Sum-rule bounds on the Van Vleck susceptibility of SiCl⁺

SiCl⁺ has a bond of 1.97 Å, with z pointing from Si to Cl. Ĥ is the Coulomb Hamiltonian of 8 electrons (22 more are frozen) in 8 orbitals: 8σ² 3π⁴ 9σ² of Hartree–Fock (RHF) in aug-cc-pVDZ, and the 4 virtual combinations spanning their coupled response to a magnetic field along x. Its rounded integrals define a finite-basis problem, not the continuum one. Energies are in Eh, with totals counted from E(RHF) = −748.168 Eh. The Fock levels are 8σ −0.908 (55% on Cl), 3π −0.740 (92% on Cl), 9σ −0.692 (71% on Si), v₁ −0.227 (91% on Si), v₂ 0.204, v₃ 0.227 and v₄ 0.283. Percentages are uncertified weights of orbitals on atoms and, below, of vectors in excitations i → a of the RHF determinant (only the largest are listed).

ψ is the lowest of 480 ¹A₁ states (in C₂v). An excited state n, at ω above it, has strength s = |⟨n|L_x|ψ⟩|², with the electrons' angular momentum taken about the centre of nuclear charge. Bound ξ_xx = ½Σs/ω in atomic units, from the sums m_k = Σsωᵏ, which are expectation values in ψ, and a sharp floor under ω. Bounds are rounded outwards. Widths are taken from the printed bounds; other table entries, intermediate steps and diagnostics use unrounded values.

L_x takes ψ into 444 excited ¹B₂ states, as 41% 9σ → v₁, 29% 3π → v₃ and 17% 3π → v₄. The lowest (96% 9σ → v₁) has ω ≥ Δ = 0.236. Both ψ and Δ come from an untimed diagonalization, and are then verified. The sums are m₀ = 7.73964, m₁ = 4.47384, m₂ = 3.30578 and m₃ = 2.73083. Putting every ω at Δ gives Unsöld's ξ_xx ≤ ½m₀/Δ = 3.8698/0.236 ≈ 16.4. The mean is a₁ = m₁/m₀ = 0.57804, so by convexity ξ_xx ≥ 3.8698/0.57804 ≈ 6.69. With the variance b₁² = m₂/m₀ − a₁² ≈ 0.09299, the worst case is a 2×2 matrix with elements a₁, b₁ and a* that has one level at Δ. That needs a* = 0.236 + 0.09299/(0.57804 − 0.236) ≈ 0.5079, so ξ_xx ≤ 3.8698/(0.57804 − 0.09299/0.5079) ≈ 9.80. From m₃ the true element is a₂ ≈ 0.5612, and 3.8698/(0.57804 − 0.09299/0.5612) ≈ 9.38 is a lower bound again. In general the sums through m_2k fix k Lanczos steps, and ξ_xx = ½m₀/(a₁ − b₁²/(a₂ − b₂²/…)). As the derivatives of 1/ω alternate in sign, this is too low when cut off after a_k (Gauss), and too high when closed by the a* that puts a pole at Δ (Radau):
k | a_k | b_k | a* | ξ_xx ≥ | ≤ | width/middle
1 | 0.5780 | 0.3049 | 0.5079 | 6.69 | 9.80 | 38%
2 | 0.5612 | 0.2313 | 1.238 | 9.38 | 9.72 | 3.6%
3 | 1.798 | 0.6983 | 1.107 | 9.600 | 9.679 | 0.82%
4 | 1.516 | 0.5930 | 1.097 | 9.652 | 9.671 | 0.20%
5 | 1.574 | 0.6652 | 1.163 | 9.6639 | 9.6688 | 0.051%
6 | 2.523 | 1.184 | 1.267 | 9.6657 | 9.6677 | 0.021%

The 6 steps take 1 ms. At k = 2, Gauss puts the rounded strengths 3.763 at 0.265 and 3.976 at 0.875, and Radau 3.329 at 0.236, 4.262 at 0.819 and 0.149 at 1.322. The uncertified spectrum's main lines are 3.27 at 0.237 (96% 9σ → v₁), 1.12 at 0.833 (43% 3π 9σ → v₁ v₂) and 0.994 at 0.873 (33% 8σ 3π → v₁²). Radau's pole at Δ gives 73% of its bound, and the real level 71% of ξ_xx. The upper side has 13% of the unrounded slack.

For comparison, coupled Hartree–Fock with all electrons and all of aug-cc-pVDZ gives ξ_xx = 11.6 (uncertified).